CF₃ torsion in trifluoromethyl isothiocyanate: the A–E splitting

The CF₃ group of trifluoromethyl isothiocyanate (SMILES FC(F)(F)N=C=S) turns about its C–N bond. In cm⁻¹, on 2π-periodic functions,

H = −1.33 d²/dφ² + V, V = 81(1 − cos 3φ)/2 − 4(1 − cos 6φ)/2.

V was fitted to MP2/def2-TZVP energies along a relaxed scan, and F = 1.33 comes from the reduced moment of inertia; the rounded numbers define H.

H mixes the waves exp(imφ) only within a class of m modulo 3. Let E_A and E_E be the lowest levels for m ≡ 0 and m ≡ 1, and bound δ = E_E − E_A. All claims are about this model, not about experiment.

Bounds, including derived ones, are rounded outwards (lower ones down, upper ones up). Widths, ratios and the difference of two Ritz values come from the printed numbers.

With c = cos 3φ, V = 36.5 − 40.5c + 4c² ≥ 0. The positive function exp(bc) has local energy Hψ/ψ = V + 11.97(bc − b²(1 − c²)). At b = 1.06 that is 23.05051 − 27.8118c + 17.44949c², least at c = 0.797, so by Barta's inequality both levels are at least 11.96.

In plane waves the diagonal is 1.33m² + 38.5, and m is coupled to m ± 3 by −20.25 and to m ± 6 by 1. For E_E keep the 3 waves m = −2, 1, 4, whose diagonal entries are 43.82, 39.83, 59.78. The lowest eigenvector of this block is about (0.548, 0.763, 0.342), and gives E_E ≤ 16.3.

Since V ≥ 0 and E_E ≤ 16.3, on the omitted waves H − E_E is at least the diagonal matrix 1.33m² − 16.3, which is 16.95 at m = −5, 48.87 at m = 7, 68.82 at m = −8 and 116.7 at m = 10, and larger beyond. Eliminating them (a Schur complement) therefore takes at most Σₘ H_am H_mb/(1.33m² − 16.3) from the block, as a matrix in a and b. The corners lose 20.25²/16.95 + 1²/68.82 = 24.207 at m = −2 and 20.25²/48.87 + 1²/116.7 = 8.3995 at m = 4; the off-diagonal entries beside them lose −1.19 and −0.414, and the diagonal loses 0.0795 at m = 1. With 5.8 subtracted from its diagonal, the lowered block has the positive pivots 13.81, 7.663, 1.1. So E_E ≥ 5.8.

Keeping more waves of least |m| in each class gives:

waves | E_A | E_E | δ | width/final δ | time
1 | ≤ 38.5 | ≤ 39.9 | no bound | – | 2 ms
3 | [10.82, 15.63] | [5.8, 16.3] | [−10, 6] | 2100 | 9 ms
5 | [13.584, 13.669] | [13.54, 13.74] | [−0.13, 0.16] | 38 | 20 ms
7 | [13.60993, 13.61034] | [13.6174, 13.6189] | [0.0070, 0.0090] | 0.26 | 30 ms
9 | [13.610010537, 13.610010578] | [13.6177198, 13.6177211] | [0.0077092, 0.0077106] | 0.00018 | 40 ms
11 | [13.610010542, 13.610010546] | [13.617720007, 13.617720013] | [0.007709461, 0.007709471] | 1.3×10⁻⁶ | 80 ms

With 1 wave the omitted floor, 11.97 at |m| = 3, is not above the rounded upper bound 38.5, so E_A has no Schur bound. Barta's bound misses E_A by 1.7, or 220 times δ, and the Schur bound overtakes it with 5 waves. The two levels' brackets separate with 7 waves. The difference of two Ritz values is no bound: with 5 waves it is 0.071. For trifluoromethyl isothiocyanate the splitting is 231.12 to 231.13 MHz, 0.00580 of the free rotor's value 1.33 cm⁻¹.

Changing one thing at a time:

change | waves | E_A | δ | lower end/0.007709461
cos 6φ term dropped | 11 | [14.773, 14.774] | [0.00662500, 0.00662515] | 0.859
coefficient 81 lowered to 69 | 9 | [12.334, 12.335] | [0.01510, 0.01511] | 1.96
coefficient 81 raised to 93 | 11 | [14.785, 14.786] | [0.004087, 0.004088] | 0.530

Without the term in cos 6φ H is Mathieu's operator with q = 81/11.97 ≈ 6.76692. The deep-well formula 71.82·√(2/π)·q^(3/4)·exp(−4√q) gives 0.007278, which is 1.10 times the certified 0.00662500.

Gaps and ratios use the printed bounds unless stated. Intermediate decimals and uncertified values are each rounded from full precision. The final splitting is the row with 11 waves.